Checking a proposed bound for six Pauli strings on five qubits

Each site has a spin ½ with Pauli matrices X, Y, Z, and a string is a product of these. A bound on the lowest eigenvalue E₀ is claimed by adding the numbered lines. Is the proof sound, and is the claim true?
  (a) H = −X₂ + 2X₃ − 3Y₁Z₃ − 2X₁Y₃ − 2X₄Y₅ − 2X₁Z₄Y₅
    (1) −X₂ ≥ −1
    (2) 2X₃ − 3Y₁Z₃ − 2X₁Y₃ ≥ −√17, as these anticommute
    (3) −2X₄Y₅ − 2X₁Z₄Y₅ ≥ −2√2, as these anticommute
    Claim: E₀ ≥ −1 − 2√2 − √17
  (b) H = −3X₂ + X₃ + 3Y₁Z₃ + 2X₁Y₃ − X₄Y₅ + 3X₁Z₄Y₅
    (1) −3X₂ ≥ −3
    (2) X₃ + 2X₁Y₃ ≥ −√5, as these anticommute
    (3) 3Y₁Z₃ − X₄Y₅ + 3X₁Z₄Y₅ ≥ −√19, as these anticommute
    Claim: E₀ ≥ −3 − √5 − √19
  (c) H = 2X₂ + X₃ + 2Y₁Z₃ − X₁Y₃ − 2X₄Y₅ − 2X₁Z₄Y₅
    (1) 2X₂ ≥ −2
    (2) X₃ + 2Y₁Z₃ − X₁Y₃ ≥ −√6, as these anticommute
    (3) −2X₄Y₅ − 2X₁Z₄Y₅ ≥ −2√2, as these anticommute
    Claim: E₀ ≥ −2 − 2√2 − √6
  (d) H = 2X₂ − 3X₃ − Y₁Z₃ + 2X₁Y₃ + 3X₄Y₅ + 2X₁Z₄Y₅
    (1) 2X₂ ≥ −2
    (2) −3X₃ − Y₁Z₃ + 2X₁Y₃ ≥ −√14, as these anticommute
    (3) 3X₄Y₅ + 2X₁Z₄Y₅ ≥ −√13, as these anticommute
    Claim: E₀ ≥ −2 − √13 − √14

Proved bounds are rounded outwards (lower ones down, upper ones up). Percentages come from the rounded numbers as printed.

(a) Line by line:
(1) (−X₂)² = 1, so the minimum is −1.
(2) Y₁Z₃ and X₁Y₃ commute, and leave the cross term 2(−3Y₁Z₃)(−2X₁Y₃) = −12Z₁X₃. The square is 17 − 12Z₁X₃, so the minimum is −√29, not −√17.
(3) (−2X₄Y₅ − 2X₁Z₄Y₅)² = 8, so the minimum is −2√2.
The left sides add up to H. With line (2) corrected, the argument proves only E₀ ≥ −1 − √29 − 2√2 = −1 − 2√2 − √29 ≥ −9.2136, against the claimed −1 − 2√2 − √17 ≈ −7.9515.

For an upper bound, start from the uniform mixture with X₂ = Y₁Z₃ = X₁Y₃ = X₄Y₅ = 1. With c = cos θ and s = sin θ, U = exp(iθG/2) has U†PU = cP + i·sPG if P anticommutes with G. Apply U in turn for
  G = Y₁Y₃, c₁ = 12/13, s₁ = 5/13
  G = X₁Y₄, c₂ = 12/13, s₂ = 5/13
Only products of the fixed strings have nonzero means in the starting state, so ⟨X₂⟩ = 1, ⟨X₃⟩ = −s₁ = −5/13, ⟨Y₁Z₃⟩ = c₁c₂ = 144/169, ⟨X₁Y₃⟩ = c₁ = 12/13, ⟨X₄Y₅⟩ = c₂ = 12/13, ⟨X₁Z₄Y₅⟩ = s₂ = 5/13. This gives ⟨H⟩ = −1 + 2·(−5/13) − 3·(144/169) − 2·(12/13) − 2·(12/13) − 2·(5/13) = −1485/169 ≤ −8.7869. That is below the claimed bound, so the claim is false.

Hence −9.2136 ≤ E₀ ≤ −8.7869, a gap of 4.9% of the trial energy's depth below the spectrum's mean (at 0). Numerically (uncertified) E₀ ≈ −8.8081, so the lower bound has 95% of the slack.

(b) Line by line:
(1) (−3X₂)² = 9, so the minimum is −3.
(2) (X₃ + 2X₁Y₃)² = 5, so the minimum is −√5.
(3) Y₁Z₃ and X₄Y₅ commute, and leave the cross term 2(3Y₁Z₃)(−X₄Y₅) = −6Y₁Z₃X₄Y₅. The square is 19 − 6Y₁Z₃X₄Y₅, so the minimum is −5, not −√19.
The left sides add up to H. With line (3) corrected, the argument proves only E₀ ≥ −3 − √5 − 5 = −8 − √5 ≥ −10.2361, against the claimed −3 − √5 − √19 ≈ −9.5950.

For an upper bound, start from the uniform mixture with X₂ = X₄Y₅ = 1, Y₁Z₃ = X₁Y₃ = −1. Apply U in turn for
  G = X₁Y₄, c₁ = 4/5, s₁ = −3/5
  G = X₁Z₃, c₂ = 40/41, s₂ = 9/41
Then ⟨X₂⟩ = 1, ⟨X₃⟩ = −s₂ = −9/41, ⟨Y₁Z₃⟩ = −c₁c₂ = −32/41, ⟨X₁Y₃⟩ = −c₂ = −40/41, ⟨X₄Y₅⟩ = c₁ = 4/5, ⟨X₁Z₄Y₅⟩ = s₁ = −3/5. This gives ⟨H⟩ = −3 − 9/41 + 3·(−32/41) + 2·(−40/41) − 4/5 + 3·(−3/5) = −2073/205 ≤ −10.1121. That is below the claimed bound, so the claim is false.

Hence −10.2361 ≤ E₀ ≤ −10.1121, a gap of 1.2% of the trial energy's depth below the spectrum's mean (at 0). Numerically E₀ ≈ −10.1328, so the lower bound has 83% of the slack.

(c) Line by line:
(1) (2X₂)² = 4, so the minimum is −2.
(2) Y₁Z₃ and X₁Y₃ commute, and leave the cross term 2(2Y₁Z₃)(−X₁Y₃) = 4Z₁X₃. The square is 6 + 4Z₁X₃, so the minimum is −√10, not −√6.
(3) (−2X₄Y₅ − 2X₁Z₄Y₅)² = 8, so the minimum is −2√2.
The left sides add up to H. With line (2) corrected, the argument proves only E₀ ≥ −2 − √10 − 2√2 = −2 − 2√2 − √10 ≥ −7.9908, against the claimed −2 − 2√2 − √6 ≈ −7.2779.

For an upper bound, start from the uniform mixture with X₂ = Y₁Z₃ = −1, X₁Y₃ = X₄Y₅ = 1. Apply U in turn for
  G = X₁Y₄, c₁ = 15/17, s₁ = 8/17
  G = X₁Z₃, c₂ = 12/13, s₂ = −5/13
Then ⟨X₂⟩ = −1, ⟨X₃⟩ = s₂ = −5/13, ⟨Y₁Z₃⟩ = −c₁c₂ = −180/221, ⟨X₁Y₃⟩ = c₂ = 12/13, ⟨X₄Y₅⟩ = c₁ = 15/17, ⟨X₁Z₄Y₅⟩ = s₁ = 8/17. This gives ⟨H⟩ = 2·(−1) − 5/13 + 2·(−180/221) − 12/13 − 2·(15/17) − 2·(8/17) = −1689/221 ≤ −7.6425. That is below the claimed bound, so the claim is false.

Hence −7.9908 ≤ E₀ ≤ −7.6425, a gap of 4.6% of the trial energy's depth below the spectrum's mean (at 0). Numerically E₀ ≈ −7.6596, so the lower bound has 95% of the slack.

(d) Line by line:
(1) (2X₂)² = 4, so the minimum is −2.
(2) Y₁Z₃ and X₁Y₃ commute, and leave the cross term 2(−Y₁Z₃)(2X₁Y₃) = 4Z₁X₃. The square is 14 + 4Z₁X₃, so the minimum is −3√2, not −√14.
(3) (3X₄Y₅ + 2X₁Z₄Y₅)² = 13, so the minimum is −√13.
The left sides add up to H. With line (2) corrected, the argument proves only E₀ ≥ −2 − 3√2 − √13 ≥ −9.8482, against the claimed −2 − √13 − √14 ≈ −9.3472.

For an upper bound, take these blocks side by side (unnormalized, with Z = 1 on ↑):
  5|↑↑⟩ + (5 + i)|↑↓⟩ + (−3 + 2i)|↓↑⟩ + (−3 − 2i)|↓↓⟩ on sites 1 and 3, with ⟨X₁⟩ = −64/77, ⟨X₃⟩ = 60/77, ⟨X₁Y₃⟩ = −46/77, ⟨Y₁Z₃⟩ = 34/77
  |↑⟩ − |↓⟩ on site 2, with ⟨X₂⟩ = −1
  6|↑↑⟩ + 3i|↑↓⟩ − 5i|↓↓⟩ on sites 4 and 5, with ⟨X₄Y₅⟩ = −6/7, ⟨Z₄Y₅⟩ = 18/35
A term's mean is the product of its parts' means in the blocks. This gives ⟨H⟩ = 2·(−1) − 3·(60/77) − 34/77 + 2·(−46/77) + 3·(−6/7) + 2·(−64/77)·(18/35) ≤ −9.4003. That is below the claimed bound, so the claim is false.

Hence −9.8482 ≤ E₀ ≤ −9.4003, a gap of 4.8% of the trial energy's depth below the spectrum's mean (at 0). Numerically E₀ ≈ −9.7570, so the upper bound has 80% of the slack.